Gap of a valence-bond solid of spin 9/2

An infinite chain repeats the sites A, B, of spins 9/2, 9/2. H = Σhᵢ has P(6) + P(7) + P(8) + P(9) on AB and P(5) + P(6) + P(7) + P(8) + P(9) on BA, where P(J) projects two neighbours on total spin J. Bound the bulk gap Δ.

All bounds are rounded outwards (lower ones down, upper ones up). The factor after “at least” comes from the printed bounds, and is rounded down.

The ground state Ω has n = 4, 5 spin-½ singlets on AB, BA, which caps J at 5, 4, and is unique by the AKLT argument. With x = Sᵢ·Sᵢ₊₁:
AB, BA: J = 0, 1, 2, 3, 4, 5, 6, 7, 8, 9 has x = −99/4, −95/4, −87/4, −75/4, −59/4, −39/4, −15/4, 13/4, 45/4, 81/4

Upper bounds. The single mode ΣuᵢSᵢᶻΩ is orthogonal to Ω. Sᵢᶻ raises a bond's total spin J by at most 1, so the bond costs K|uᵢ − uᵢ₊₁|², with K the product of the top J's probability, the mean squared matrix element and the first penalty. Correlations are ⟨SᵢᶻSⱼᶻ⟩ = (Sᵢ+1)(Sⱼ+1)/3 times −n/(n+2) for each bond between.
bond | J: probability | squared element | K | −n/(n+2)
AB | 0: 1/12, 1: 55/252, 2: 275/1008, 3: 715/3024, 4: 143/1008, 5: 143/3024 | 5 → 6: 32/11 | 26/189 | −2/3
BA | 0: 3/25, 1: 22/75, 2: 11/35, 3: 143/700, 4: 143/2100 | 4 → 5: 125/36 | 715/3024 | −5/7
For uᵢ = (−1)ⁱ a cell has energy 377/252 and squared norm 319/3, so Δ ≤ 13/924. Optimizing a plane wave that alters Ω's matrix-product tensors on 1, 2 sites (49, 440 parameters, 2 s) gives Δ ≤ 0.0137, 0.00553 at a phase per cell of 0. On 1 site, waves with Sᶻ = 0, 1, 2 give 0.0137, 0.0137, 0.0214.

On three sites the penalized spins of the two bonds overlap by 6j symbols. The lowest sectors of h₁ + h₂ with several states in which both bonds can be penalized:
sites | total spin | bond spins | overlaps | least nonzero level
ABA | 5/2 | 6,7 × 5,6,7 | [[√2002/78,19/66,√3315/858], [√39270/858,√3315/858,3/286]] | 0.3126
ABA | 7/2 | 6,7,8 × 5,6,7,8 | [[7√1001/429,82/165,√6630/390,√3094/1430], [√39270/429,√6630/390,47/858,√105/1430], [√374/143,√3094/1430,√105/1430,1/1430]] | 0.09993
ABA | 9/2 | 6,7,8,9 × 5,6,7,8,9 | [[2√143/165,73/132,19√195/660,5√221/572,3√247/2860], [94√165/2145,19√195/660,4603/29172,103√255/48620,9√285/48620], [17√187/715,5√221/572,103√255/48620,3/572,√323/48620], [3√209/715,3√247/2860,9√285/48620,√323/48620,1/48620]] | 0.01843
ABA | 11/2 | 6,7,8,9 × 5,6,7,8,9 | [[−√17017/429,109/330,244√6630/36465,2√10374/715,√88179/4862], [7√2310/858,244√6630/36465,1563/4862,23√11305/24310,√1330/2431], [√21318/286,2√10374/715,23√11305/24310,31/1430,√34/2431], [√627/143,√88179/4862,√1330/2431,√34/2431,1/4862]] | 0.001582
ABA | 13/2 | 6,7,8,9 × 5,6,7,8,9 | [[−25√858/1716,−5/44,3√20995/884,17√247/572,7√46189/9724], [−√106590/9724,3√20995/884,4817/9724,237√85/9724,63√55/9724], [9√1254/572,17√247/572,237√85/9724,37/572,7√187/9724], [7√1938/884,7√46189/9724,63√55/9724,7√187/9724,1/884]] | 0.05709
ABA | 15/2 | 6,7,8,9 × 5,6,7,8,9 | [[0,−5/11,√3315/374,3√3003/286,√4641/221], [−3√124355/2431,√3315/374,1366/2431,12√6545/2431,9√35/442], [√19/13,3√3003/286,12√6545/2431,2/13,√187/442], [2√3553/221,√4641/221,9√35/442,√187/442,1/221]] | 0.3789
BAB has the same least levels as ABA.
Over all sectors, listed or not, the nonzero levels are at least 0.0015 on ABA and BAB. As H² ≥ Σ(hᵢ + hᵢ₊₁)² − Σhᵢ², and h² is at most its largest weight times h, H² ≥ γH holds with γ, set by AB, equal to 0.0015 + 0.0015 − 1, which is not positive.

Lower bounds. Let εₘ be the least nonzero level of m consecutive terms with open ends. Terms more than 1 apart commute, so their products are ≥ 0, and ‖h‖ ≤ 1. Squaring the block and adding its translates, as Knabe did, then gives Δ ≥ (mεₘ − 1)/(m − 1), which no length below makes positive. More flexibly, a semidefinite program makes Σᵢⱼhᵢhⱼ/(m − |i − j|) − γΣhᵢ/m + Y⊗1 − 1⊗Y ≥ 0 on the block, where Y acts on the excited states of m − 1 terms, within each total spin. Over all translates Y cancels and only distant products are missing, so H² ≥ γH and Δ ≥ γ.
m | largest matrix | εₘ ≥ | its total spin and sites | unknowns in Y | γ | seconds
2 | 10 | 0.00158 | 11/2, ABA | 9 | fails (≈ −1.0) | 0.1
3 | 67 | 0.00144 | 2, ABAB | 520 | fails (≈ −0.15) | 2

So Δ ≤ 0.00553, and none of these lower bounds is positive. The bound from the best explicit u above is too high by a factor of at least 2.5.